Concavity in a coupling for hard-core bosons on a graph of six sites and nine bonds

The bonds ⟨ij⟩ are 1–2, 2–3, 2–4, 3–4, 3–5, 3–6, 4–5, 4–6, 5–6. N bosons, at most one to a site, have H = Σ [V nᵢnⱼ − t(bᵢ†bⱼ + bⱼ†bᵢ)]. Bound the lowest eigenvalue E(V) over the whole range given, and at its midpoint the ground-state mean O of dH/dV, which is Σ nᵢnⱼ.
  (a) N = 4; t = 1; 5 ≤ V ≤ 11
  (b) N = 4; t = 2; 0 ≤ V ≤ 2
  (c) N = 4; t = 1 on 5–6 and 2 elsewhere; −2 ≤ V ≤ 4

Bounds are rounded outwards (lower ones down, upper ones up). Percentages come from the rounded numbers as printed.

(a) No off-diagonal element is positive, so by Perron–Frobenius some ground state is nonnegative and has every symmetry. Up to the site permutations (3 4) and (5 6), the amplitudes (with their weights) are ψ₁ on 111100 (1), ψ₂ on 111010 (4), ψ₃ on 110011 (1), ψ₄ on 101110 (2), ψ₅ on 101011 (2), ψ₆ on 011110 (2), ψ₇ on 011011 (2), ψ₈ on 001111 (1). The weight w counts the configurations that share an amplitude. H is symmetric for the squared norm Σ wψ², and ⟨H⟩ = Σ wψ(Hψ)/Σ wψ². On the amplitudes, H acts as
  (Hψ)₁ = 4Vψ₁ − 4ψ₂
  (Hψ)₂ = −ψ₁ + (−2 + 3V)ψ₂ − ψ₃ − ψ₄
  (Hψ)₃ = −4ψ₂ + 2Vψ₃ − 2ψ₅
  (Hψ)₄ = −2ψ₂ + (−1 + 3V)ψ₄ − 2ψ₅ − ψ₆
  (Hψ)₅ = −ψ₃ − 2ψ₄ + (−1 + 3V)ψ₅ − ψ₇
  (Hψ)₆ = −ψ₄ + (−1 + 5V)ψ₆ − 2ψ₇
  (Hψ)₇ = −ψ₅ − 2ψ₆ + (−1 + 4V)ψ₇ − ψ₈
  (Hψ)₈ = −2ψ₇ + 6Vψ₈

For any positive ψ, the lowest level is a weighted average of the entry-by-entry ratios Hψ/ψ, as the overlap of ψ with that nonnegative ground state shows. So the least ratio is a lower bound (Barta). Barta's bound at the two ends:
  at V = 5, ψ = (5, 14, 50, 10, 13, 1, 2, 1) gives Hψ = (44, 117, 418, 85, 110, 10, 22, 26) and E ≥ 117/14 ≥ 8.35
  at V = 11, ψ = (1, 5, 45, 2, 5, 1, 1, 1) gives Hψ = (24, 107, 960, 43, 110, 50, 35, 64) and E ≥ 64/3 ≥ 21.33
A minimum of linear functions is concave, so in between E lies above the chord through these bounds: E ≥ −2.465 + 2.163V, with its left end kept and its slope rounded down.

The trial state (0, 2, 13, 1, 2, 0, 0, 0) gives
  E ≤ [−144 − 156 − 18 − 68 + (48 + 338 + 6 + 24)V]/(16 + 169 + 2 + 8) = (−386 + 416V)/195,
so 14.839 ≤ E(8) ≤ 15.09. The midpoint's ground state is a trial state at both ends, so E(midpoint ± s) ≤ E(midpoint) ± sO. Thus (21.33 − 15.09)/3 ≤ O ≤ (15.09 − 8.35)/3, or 2.080 ≤ O ≤ 2.247. Numerically (uncertified) E(8) ≈ 15.063 and O ≈ 2.140, so the range is 7.8% of |O|.

(b) Now
  (Hψ)₁ = 4Vψ₁ − 8ψ₂
  (Hψ)₂ = −2ψ₁ + (−4 + 3V)ψ₂ − 2ψ₃ − 2ψ₄
  (Hψ)₃ = −8ψ₂ + 2Vψ₃ − 4ψ₅
  (Hψ)₄ = −4ψ₂ + (−2 + 3V)ψ₄ − 4ψ₅ − 2ψ₆
  (Hψ)₅ = −2ψ₃ − 4ψ₄ + (−2 + 3V)ψ₅ − 2ψ₇
  (Hψ)₆ = −2ψ₄ + (−2 + 5V)ψ₆ − 4ψ₇
  (Hψ)₇ = −2ψ₅ − 4ψ₆ + (−2 + 4V)ψ₇ − 2ψ₈
  (Hψ)₈ = −4ψ₇ + 6Vψ₈

Barta's bound at the two ends:
  at V = 0, ψ = (37, 47, 56, 52, 46, 26, 27, 11) gives Hψ = (−376, −478, −560, −528, −466, −264, −272, −108) and E ≥ −478/47 ≥ −10.18
  at V = 2, ψ = (22, 33, 47, 33, 30, 9, 10, 3) gives Hψ = (−88, −138, −196, −138, −126, −34, −42, −4) and E ≥ −21/5 = −4.2
The chord gives E ≥ −10.18 + 2.99V.

The trial state (8, 11, 14, 11, 10, 4, 4, 1) gives
  E ≤ [−704 − 4840 − 1792 − 2508 − 2000 − 368 − 368 − 16 + (256 + 1452 + 392 + 726 + 600 + 160 + 128 + 6)V]/(64 + 484 + 196 + 242 + 200 + 32 + 32 + 1) = (−12596 + 3720V)/1251,
so −7.190 ≤ E(1) ≤ −7.09. The ends then give (−4.2 + 7.09) ≤ O ≤ (−7.09 + 10.18), or 2.890 ≤ O ≤ 3.090. Numerically E(1) ≈ −7.099 and O ≈ 2.974, so the range is 6.7% of |O|.

(c) Now
  (Hψ)₁ = 4Vψ₁ − 8ψ₂
  (Hψ)₂ = −2ψ₁ + (−3 + 3V)ψ₂ − 2ψ₃ − 2ψ₄
  (Hψ)₃ = −8ψ₂ + 2Vψ₃ − 4ψ₅
  (Hψ)₄ = −4ψ₂ + (−1 + 3V)ψ₄ − 4ψ₅ − 2ψ₆
  (Hψ)₅ = −2ψ₃ − 4ψ₄ + (−2 + 3V)ψ₅ − 2ψ₇
  (Hψ)₆ = −2ψ₄ + (−1 + 5V)ψ₆ − 4ψ₇
  (Hψ)₇ = −2ψ₅ − 4ψ₆ + (−2 + 4V)ψ₇ − 2ψ₈
  (Hψ)₈ = −4ψ₇ + 6Vψ₈

Barta's bound at the two ends:
  at V = −2, ψ = (20, 21, 25, 35, 36, 55, 60, 52) gives Hψ = (−328, −349, −412, −583, −598, −915, −996, −864) and E ≥ −583/35 ≥ −16.66
  at V = 4, ψ = (16, 28, 56, 27, 29, 5, 7, 2) gives Hψ = (32, 54, 108, 59, 56, 13, 16, 20) and E ≥ 27/14 ≥ 1.92
The chord gives E ≥ −10.468 + 3.096V, with its left end kept and its slope rounded down.

The trial state (8, 10, 15, 11, 11, 4, 5, 2) gives
  E ≤ [−640 − 3920 − 1860 − 2266 − 2332 − 368 − 520 − 40 + (256 + 1200 + 450 + 726 + 726 + 160 + 200 + 24)V]/(64 + 400 + 225 + 242 + 242 + 32 + 50 + 4) = (−11946 + 3742V)/1259,
so −7.372 ≤ E(1) ≤ −6.51. The ends then give (1.92 + 6.51)/3 ≤ O ≤ (−6.51 + 16.66)/3, or 2.810 ≤ O ≤ 3.384. Numerically E(1) ≈ −6.522 and O ≈ 2.964, so the range is 19% of |O|.